Is there a gap in a four-state chain with the moves 01 ↔ 32 and 13 ↔ 31?

Each site of an infinite chain has the states |0⟩, |1⟩, |2⟩, |3⟩, and H = Σhᵢ, where hᵢ acts on 2 consecutive sites as P₁ + P₂ + (1/2)P₃, with orthogonal projectors on
P₁: |01⟩ − |32⟩
P₂: |13⟩ − |31⟩
P₃: |21⟩
Bound Δ, the infimum of the positive spectrum over all finite defects and domain walls between zero-energy states.

All bounds are rounded outwards (lower ones down, upper ones up).

The moves conserve the counts N(1) + N(2) and N(1) + N(3). Up to period 3, the repeating patterns on which no term acts are 0, 1, 2, 3, 02, 03, 002, 003, 022, 023 and 033.

On 3 sites, h₁+h₂ splits the strings on which it acts into connected classes:
001 032 (and 5 more with this spectrum): [[1,−1], [−1,1]]/2, eigenvalues 0, 1
011 321 (and 1 more with this spectrum): [[1,−1], [−1,2]]/2, characteristic polynomial 4x² − 6x + 1, eigenvalues (3 − √5)/4, (3 + √5)/4
013 031 323 (and 3 more with this spectrum): [[2,−1,−1], [−1,1,0], [−1,0,1]]/2, eigenvalues 0, 1/2, 3/2
021 (and 5 more with this spectrum): 1/2

Lower bounds. Let εₘ be the least nonzero level of m consecutive terms with open ends. Terms more than 1 apart commute, so their products are ≥ 0, and ‖h‖ ≤ 1. Squaring the block and adding its translates, as Knabe did, then gives Δ ≥ (mεₘ − 1)/(m − 1), which no length below makes positive. A semidefinite program also looks for a γ for which H² − γH splits into positive m-term pieces and positive distant products, so Δ ≥ γ.
m | largest matrix | εₘ ≥ | in the class of | unknowns in the program | γ | seconds
2 | 3 | 0.1909 | 011 | 3 | fails (≈ −0.21) | 0.02
3 | 6 | 0.0669 | 0113 | 30 | fails (≈ −0.048) | 0.07
4 | 10 | 0.0322 | 01133 | 213 | fails (≈ −0.015) | 0.4
5 | 20 | 0.0184 | 011333 | – | not run | 0.3

Upper bounds. H maps a finite defect in such patterns only to other shapes and positions of it, and any positive level among these is at least Δ (z is the Bloch phase per step, tried at ±1). A search of dozens of defects for low levels gave these examples:
- …222 111… cannot move. On it H = 1/2.
- …000 111… and …000 32 111… form a closed class, which stays in place. On it 2H = [[1,−1], [−1,2]]. Here the lowest level is (3 − √5)/4 ≤ 0.1910.
- …111 3 111… only hops, in steps of 1. On it 2H = 2 − z − z⁻¹. Its rank is 0 at z = 1 but 1 at z = −1. So a band rises continuously from zero, as about 0.50 times the squared change in wave number.

Hence Δ = 0, and no block of any length could give a positive bound.